A moment bootstrap for the Hubbard model on a chain with four-rings and five sites per cell at n = 1

Spin-½ electrons move on an infinite one-dimensional lattice with sites A, B, C, D and E in each cell. Each cell's bonds, with the far end's cell offset in brackets, are of four types:
  α: A–C, A–D
  β: A–E
  γ: B–C, B–D
  δ: B–B(1)
Coordination numbers are 3 for A, 4 for B, 2 for C and D, and 1 for E.

  H = −Σ_bonds t T_ij + Σ_sites (U/2) q_i²,

with T_ij = Σ_σ (c†_iσ c_jσ + h.c.) and q_i = n_i − 1. Here t = 1 and U = 8. There is n = 1 electron per site, and e is the ground-state energy per site. Which families of operators raise the lower bound on e most?

Bounds on e are rounded outwards (lower ones down, upper ones up). Gaps and percentages come from the rounded bounds.

For any operators O_a, the matrix ⟨O_a† O_b⟩ is positive semidefinite. The expectation values (moments) of a ground state averaged over the symmetries of H, particle–hole included, obey this. So the least energy of all symmetric moments that do, and that have the given density, is a lower bound, which a sum of squares certifies. Sites are named by position, so B1 is site B of cell 1. The equations of motion
  [c↑(A0), H] = 8(n↓(A0) − ½) c↑(A0) − [c↑(C0) + c↑(D0) + c↑(E0)],
  [c↑(B1), H] = −[c↑(B0) + c↑(C1) + c↑(D1) + c↑(B2)] + 8(n↓(B1) − ½) c↑(B1),
  [c↑(C0), H] = −[c↑(A0) + c↑(B0)] + 8(n↓(C0) − ½) c↑(C0)
suggest which O to try.

Positive density matrices on single bonds, kept throughout, give e ≥ −1.1241. At that optimum the amplitudes g = ⟨c†_i↑ c_j↑⟩ around site B have Σg² = 4 × 0.384² ≈ 0.590, above Pauli's limit ⟨n↑⟩(1 − ⟨n↑⟩) = 0.500 × 0.500 ≈ 0.250. Operators are taken from windows: those of radius 0 to 2, counted in bonds, around the sites A0 B0 C0 D0 E0 B1 hold 6, 10 and 17 sites. Taking as O every c_i and c†_i in the largest window gives −0.8928. That optimum has Σg² = 4 × 0.234² ≈ 0.219. The site is empty, spin up, spin down or doubly occupied with probabilities 0.029, 0.471, 0.471 and 0.029, for which Cauchy–Schwarz allows 0.471(√0.029 + √0.029)² ≈ 0.055, so no state has these moments. Adding b_iσ = (2n_i,−σ − 1)c_iσ gives −0.4803. With windows of radius 0, 1 and 2 this bound is −0.5573, −0.4838 and −0.4803.

Upper bounds come from trial states. Uncorrelated sites, filled at random so as to minimize just the on-site terms, have energy 0. A Hartree–Fock state in a doubled cell (local spins up to 0.48, hardly any net spin) gives e ≤ −0.2887. Matrix-product states of bond dimension 16, 40 and 100 give e ≤ −0.3450, −0.3493 and −0.3499. A gap is the distance from a lower bound to −0.3499, relative to the energy 0.3499 gained over the uncorrelated sites.

Each round now tries every remaining family and keeps the best. One-site operators fill the window of radius 2, and the others that of radius 1, which has 10 bonds. Here a pair i, j is a bond; a triple i, j, k is any three connected sites; l is two bonds from i; S is the spin. Adjoints and all spin components are included. The 4-site ρ is the density matrix of the sites A0 B0 C0 E0 and B0 C0 D0 B1. A ground state also has ⟨[H, O]⟩ = 0, which is tried for number-conserving O of low degree whose equation needs no new moments. Trials above a size limit were skipped. Each entry is the rise of the rounded lower bound, in percent of the distance 0.1304 from −0.4803 to the upper bound, and 0 stands for anything under 0.05.
family | new moments at first | round 1 | round 2 | round 3 | round 4 | round 5 | round 6
{n_i, n_i², S_i, c†_i c_j} | 200 | 1.2 | 0 | 0 | 0 | 0.2 | 0.1
{c_i c_i, c_i c_j} | 68 | 0 | 0 | 0 | 0 | 0.2 | 0.1
q_i c_j | 119 | 15.8 | 0.8 | 0.2 | 0.4 | 0.5 | 0.3
S_i c_j | 145 | 73.5 | kept | kept | kept | kept | kept
c†_i c_j c_j | 116 | 4.2 | 0.7 | 0.2 | 0.5 | 0.6 | kept
q_i q_j | 24 | 0 | 0 | 0 | 0 | 0 | 0
S_i b_j | 145 | 46.9 | 7.4 | kept | kept | kept | kept
c†_i c_j c_k | 1142 | 15.5 | not tried | not tried | not tried | not tried | not tried
c_i c_j c_k | 181 | 0 | 0 | 0 | 0 | 0 | 0
c†_i c_l | 142 | 0 | 0 | 0 | 0 | 0 | 0
4-site ρ | 712 | 40.5 | 7.2 | 6.5 | kept | kept | kept
⟨[H, O]⟩ = 0 | 0 | 0.2 | 0.2 | 0.5 | 0.7 | kept | kept
Most of what S_i b_j offered in round 1 is also supplied by S_i c_j. Most of what 4-site ρ offered in round 1 is also supplied by S_i c_j.

In the ladder each row adds to those above it. The last columns are some uncertified means at one optimum. Sums and limits use their unrounded values.
added | moments | largest matrix | seconds for this solve alone | lower bound | gap | T_ij on α | T_ij on γ | T_ij on δ | S_i·S_j on α | S_i·S_j on δ | Σg² | its Cauchy–Schwarz limit
bonds only | 28 | 4 | <0.1 | −1.1241 | 221% | 1.536 | 1.536 | 1.536 | −0.615 | −0.615 | 0.590 | 0.148
c_i | 43 | 17 | <0.1 | −0.8928 | 155% | 0.948 | 0.936 | 0.937 | −0.705 | −0.706 | 0.219 | 0.055
b_i | 83 | 34 | <0.1 | −0.4803 | 37% | 0.671 | 0.645 | 0.624 | −0.535 | −0.428 | 0.101 | 0.109
S_i c_j | 228 | 54 | <0.1 | −0.3845 | 9.9% | 0.550 | 0.582 | 0.584 | −0.309 | −0.277 | 0.085 | 0.111
S_i b_j | 453 | 74 | 0.3 | −0.3749 | 7.1% | 0.539 | 0.576 | 0.569 | −0.328 | −0.278 | 0.082 | 0.111
4-site ρ | 1104 | 74 | 2 | −0.3664 | 4.7% | 0.529 | 0.570 | 0.546 | −0.314 | −0.255 | 0.078 | 0.110
⟨[H, O]⟩ = 0 | 1104 | 74 | 2 | −0.3655 | 4.5% | 0.521 | 0.564 | 0.530 | −0.311 | −0.253 | 0.075 | 0.107
c†_i c_j c_j | 1281 | 94 | 2 | −0.3647 | 4.2% | 0.521 | 0.561 | 0.534 | −0.311 | −0.257 | 0.075 | 0.107
q_i c_j | 1496 | 114 | 3 | −0.3643 | 4.1% | 0.521 | 0.562 | 0.541 | −0.312 | −0.255 | 0.076 | 0.109
A spin with four neighbours has Σ_j S_i·S_j ≥ −1.5. In the row 'b_i', site B holds a spin with probability 0.876, which allows −1.314, yet the sum is −1.894. The later rows respect this to 0.01 at that site.

From the bound −0.3643 after round 6, leaving out c_i costs 0.0423; b_i costs 0.0338; S_i c_j costs 0.0155; 4-site ρ costs 0.0089; S_i b_j costs 0.0047; ⟨[H, O]⟩ = 0 costs 0.0011; c†_i c_j c_j costs 0.0006; q_i c_j costs 0.0004.

The gap 0.0144 of the best bound splits among the terms of H by the difference of their uncertified means:
term | coefficient per site | mean in the bound | in the best trial state | part of the gap
q_i² on A | 0.8 | 0.0960 | 0.0934 | −0.0021
q_i² on B | 0.8 | 0.1246 | 0.1121 | −0.0100
q_i² on C and D | 1.6 | 0.0639 | 0.0621 | −0.0029
q_i² on E | 0.8 | 0.0417 | 0.0422 | 0.0004
T_ij on α bonds | −0.4 | 0.5207 | 0.4968 | 0.0096
T_ij on β bonds | −0.2 | 0.6748 | 0.6835 | −0.0017
T_ij on γ bonds | −0.4 | 0.5622 | 0.5604 | 0.0007
T_ij on δ bonds | −0.2 | 0.5413 | 0.4392 | 0.0204

Result: −0.3643 ≤ e ≤ −0.3499, a gap of 4.1%. The best mean-field energy found, −0.2887, is too high by 0.0612 to 0.0756.